Chiral XY chain with a biquadratic coupling in the potential 0.3(1 − cos x) + 0.8(1 − cos 3x)

An infinite classical chain has planar spins at angles xᵢ, and H = Σ [W(xᵢ₊₁ − xᵢ) + V(xᵢ)], with W(d) = 1 − cos(d − a) + 0.5(1 − cos 2d) and V(x) = 0.3(1 − cos x) + 0.8(1 − cos 3x). Bound the least energy per site, E₀, over all configurations and mean twists, for a = 45°, 70°, 90°, 120°, 135° and 165°.

Bounds are rounded outwards (lower ones down, upper ones up) after allowing for numerical error, so even a round value can move by one in the last place. Gaps come from the printed bounds.

Give the link from x to y the energy W(y − x) + (V(x) + V(y))/2 + u(y) − u(x). For any bounded u the last two terms telescope, so the cheapest link bounds E₀ from below. The symmetry (x, y) → (−y, −x) allows an odd u, so take u = Σ bₘ sin mx, with m = 1 to n. A linear program chooses the bₘ, and interval arithmetic on a refined grid, with a bound on the curvature between its points, proves each minimum. By periodicity only |y − x − a| ≤ π matters.

For a = 45°, the trial state, from a search of periodic ones, has every x = 0°. It gives E₀ ≤ 0.29290, while states with mean steps of 51.4° and 60° lie 252% and 272% higher (such comparisons use unrounded energies, and omit rivals with periods over 7 sites, which can lie closer or slightly lower). With u = 0 a cheapest link runs from about −4° to 4°, and changes sin x by 0.14, which a chain cannot do on average. Percentages are relative to the upper bound.

n | bₘ | lower bound | gap
0 | – | 0.2384 | 19%
1 | 0.7 | 0.29288 | 0.0068%

For a = 70°, the trial state has every x = 0°. It gives E₀ ≤ 0.65798, while states with mean steps of 60° and 51.4° lie 55% and 63% higher. With u = 0 a cheapest link runs from about −6° to 6°, and changes sin x by 0.21.

n | bₘ | lower bound | gap
0 | – | 0.553 | 16%
1 | 0.497 | 0.6344 | 3.6%
2 | 0.60, 0.16 | 0.65793 | 0.0076%

For a = 90°, the trial state has every x = 0°. It gives E₀ ≤ 1.00001, while states with mean steps of 60° and 72° lie 15% and 18% higher. With u = 0 a cheapest link runs from about −7° to 7°, and changes sin x by 0.24.

n | bₘ | lower bound | gap
0 | – | 0.871 | 13%
1 | 0.19 | 0.9158 | 8.4%
2 | 0.35, 0.32 | 0.99998 | 0.0030%

For a = 120°, the trial state takes x = 0°, 117.9°, 242.1° and repeats 360° further on, a mean step of 120°. It gives E₀ ≤ 1.04687, while states with mean steps of 102.9° and 144° lie 6.2% and 7.3% higher. With u = 0 a cheapest link runs from about −129° to 11°, and changes sin x by 0.97. A step is skipped if the linear program's unrounded optimum gains under 0.1% on the step before.

n | bₘ | lower bound | gap
0 | – | 0.828 | 21%
1 | 0.05 | 0.876 | 16%
2 | – | gains under 0.1% | –
3 | 0.0291, −0.0555, 0.2496 | 1.04235 | 0.43%
5 | not listed | 1.04604 | 0.079%

For a = 135°, the trial state takes x = 0°, 140.7°, 337.3°, 476.4°, 603.6°, 742.7°, 939.3° and repeats 1080° further on, a mean step of 154.3°. It gives E₀ ≤ 1.05584, while states with mean steps of 144° and 120° lie 0.65% and 2.4% higher. With u = 0 a cheapest link runs from about −131° to 13°, and changes sin x by 0.98.

n | bₘ | lower bound | gap
0 | – | 0.763 | 28%
1 | 0.045 | 0.807 | 24%
2 | – | gains under 0.1% | –
3 | −0.02, −0.11, 0.18 | 0.9845 | 6.8%
5 | not listed | 0.9951 | 5.8%
8 | not listed | 1.05396 | 0.18%

For a = 165°, the trial state takes x = −19.5°, 138.1° and repeats 360° further on, a mean step of 180°. It gives E₀ ≤ 0.88001, while states with mean steps of 154.3° and 144° lie 17% and 27% higher. With u = 0 a cheapest link runs from about −136° to 18°, and changes sin x by 1.0.

n | bₘ | lower bound | gap
0 | – | 0.772 | 12%
1 | 0.033 | 0.8043 | 8.6%
2 | – | gains under 0.1% | –
3 | 0, −0.080, 0.042 | 0.8691 | 1.2%
5 | not listed | 0.87796 | 0.23%
8 | not listed | 0.87979 | 0.025%

The lower bounds took 7 s.